Two-photon Rabi model with a Kerr term: can a converged truncation be trusted?

A doublet (σz = ±1, σ₊ = σ₋† = |↑⟩⟨↓|) couples to an untruncated oscillator a. In units of a's quantum,
H = a†a + 2.5σz + 0.0005a†²a² + 0.45(a² + a†²)(σ₊ + σ₋).
Among the states that H connects to |0,↓⟩ (no quanta), the lowest level seems to settle when a few are kept. Is that plateau the sector's ground energy?

Bounds are rounded outwards (lower ones down, upper ones up). Gaps and percentages come from the printed numbers, and the percentage for the plateau is rounded up.

a²σ₊ annihilates |0,↓⟩, and a†²σ₊ and a†²σ₋ alternately generate |0,↓⟩, |2,↑⟩, |4,↓⟩, |6,↑⟩, |8,↓⟩, …. In this chain d(n) = ⟨n|H|n⟩ and β(n) = ⟨n−1|H|n⟩², counting sites from 0.
|4j,↓⟩: d(2j) = 4j − 2.5 + 0.0005(4j)(4j−1) = 0.008j² + 3.998j − 2.5, β(2j) = 0.2025(4j)(4j−1).
|4j+2,↑⟩: d(2j+1) = (4j+2) + 2.5 + 0.0005(4j+2)(4j+1) = 0.008j² + 4.006j + 4.501, β(2j+1) = 0.2025(4j+2)(4j+1).
Thus d = −2.5, 4.501, 1.506, 8.515, 5.528, 12.545, 9.566, 16.591, … and β = 0, 0.405, 2.43, 6.075, 11.34, 18.225, 26.73, 36.855, ….

Cut after sites 1, 2, 3, 4, 6 and 8, the chain gives the upper bounds −2.5573786, −2.5626316, −2.5635351, −2.5636923, −2.5637328 and −2.5637349.

Further along, a flat wave of alternating sign has about this energy:
n | (d(n) + d(n+1))/2 | β(n+1) | β(n+2) | mean d minus both √β
2 | 5.0105 | 6.075 | 11.34 | −0.822
4 | 9.0365 | 18.225 | 26.73 | −0.403
10 | 21.2105 | 93.555 | 111.78 | 0.966
20 | 41.8205 | 348.705 | 383.13 | 3.57
40 | 84.2405 | 1345.005 | 1411.83 | 9.99
100 | 221.1005 | 8221.905 | 8385.93 | 38.9
200 | 481.2005 | 32643.405 | 32969.43 | 119
400 | 1121.4005 | 130086.405 | 130736.43 | 399

For any weight q > 0, a link can lower the energy by at most qψ(n)² + (β/q)ψ(n−1)², by a completed square. So H ≥ diag R, with R(n) = d(n) − q(n) − β(n+1)/q(n+1) and q(0) = 0. The weights q(2j) = 0.6(4j) and q(2j+1) = 0.75(4j+2) give
R(2j) = 0.008j² + 3.998j − 2.5 − 0.6(4j) − 0.27(4j+1) = 0.008j² + 0.518j − 2.77,
R(2j+1) = 0.008j² + 4.006j + 4.501 − 0.75(4j+2) − 0.3375(4j+3) = 0.008j² − 0.344j + 1.9885.
So the lowest energy is E ≥ R(0) = −2.77.

Now keep up to 9 sites exact. For the tail, q(2j) = 0.625(4j) and q(2j+1) = 0.625(4j+2) give
R(2j) = 0.008j² + 3.998j − 2.5 − 0.625(4j) − 0.324(4j+1) = 0.008j² + 0.202j − 2.824,
R(2j+1) = 0.008j² + 4.006j + 4.501 − 0.625(4j+2) − 0.324(4j+3) = 0.008j² + 0.21j + 2.279.
Beyond site 8, R(n) ≥ R(10) = −1.614 ≥ x = −2.56375, so there the pivots of H − x, eliminated inwards by p(n) = d(n) − x − β(n+1)/p(n+1), are at least q(n). From q(9) = 11.25, rounding down:
p(8): 16.18375 − 61.965/11.25 → 10.67575
p(7): 19.15475 − 48.6/10.67575 → 14.60237
p(6): 12.12975 − 36.855/14.60237 → 9.60584
p(5): 15.10875 − 26.73/9.60584 → 12.32606
p(4): 8.09175 − 18.225/12.32606 → 6.61317
p(3): 11.07875 − 11.34/6.61317 → 9.36398
p(2): 4.06975 − 6.075/9.36398 → 3.42098
p(1): 7.06475 − 2.43/3.42098 → 6.35442
p(0): 0.06375 − 0.405/6.35442 → 0.00001
All are positive, so E ≥ −2.56375. Each row below is a separate certificate, whose pivots keep more digits than the worked ones. With S = d(0) − E ≈ 0.0637:
last site kept | lower (pivots) | upper (chain cut there) | gap/S | time
1 | −2.614 (tail) | −2.557 | 0.89 | 3 ms
2 | −2.5667 | −2.5626 | 0.064 | 5 ms
3 | −2.56383 | −2.56353 | 0.0047 | 3 ms
5 | −2.563740 | −2.563725 | 2.4e-4 | 4 ms
6 | −2.5637381 | −2.5637328 | 8.3e-5 | 4 ms
8 | −2.56373526 | −2.56373495 | 4.9e-6 | 4 ms
(tail): set by the least R further out.

So the plateau is the lowest level, to within 0.0006% of S. The last trial state peaks on site 0, |0,↓⟩, with ⟨a†a⟩ ≈ 0.0293 and ⟨σz⟩ ≈ −0.980 (uncertified). The first bound is short by 324% of S.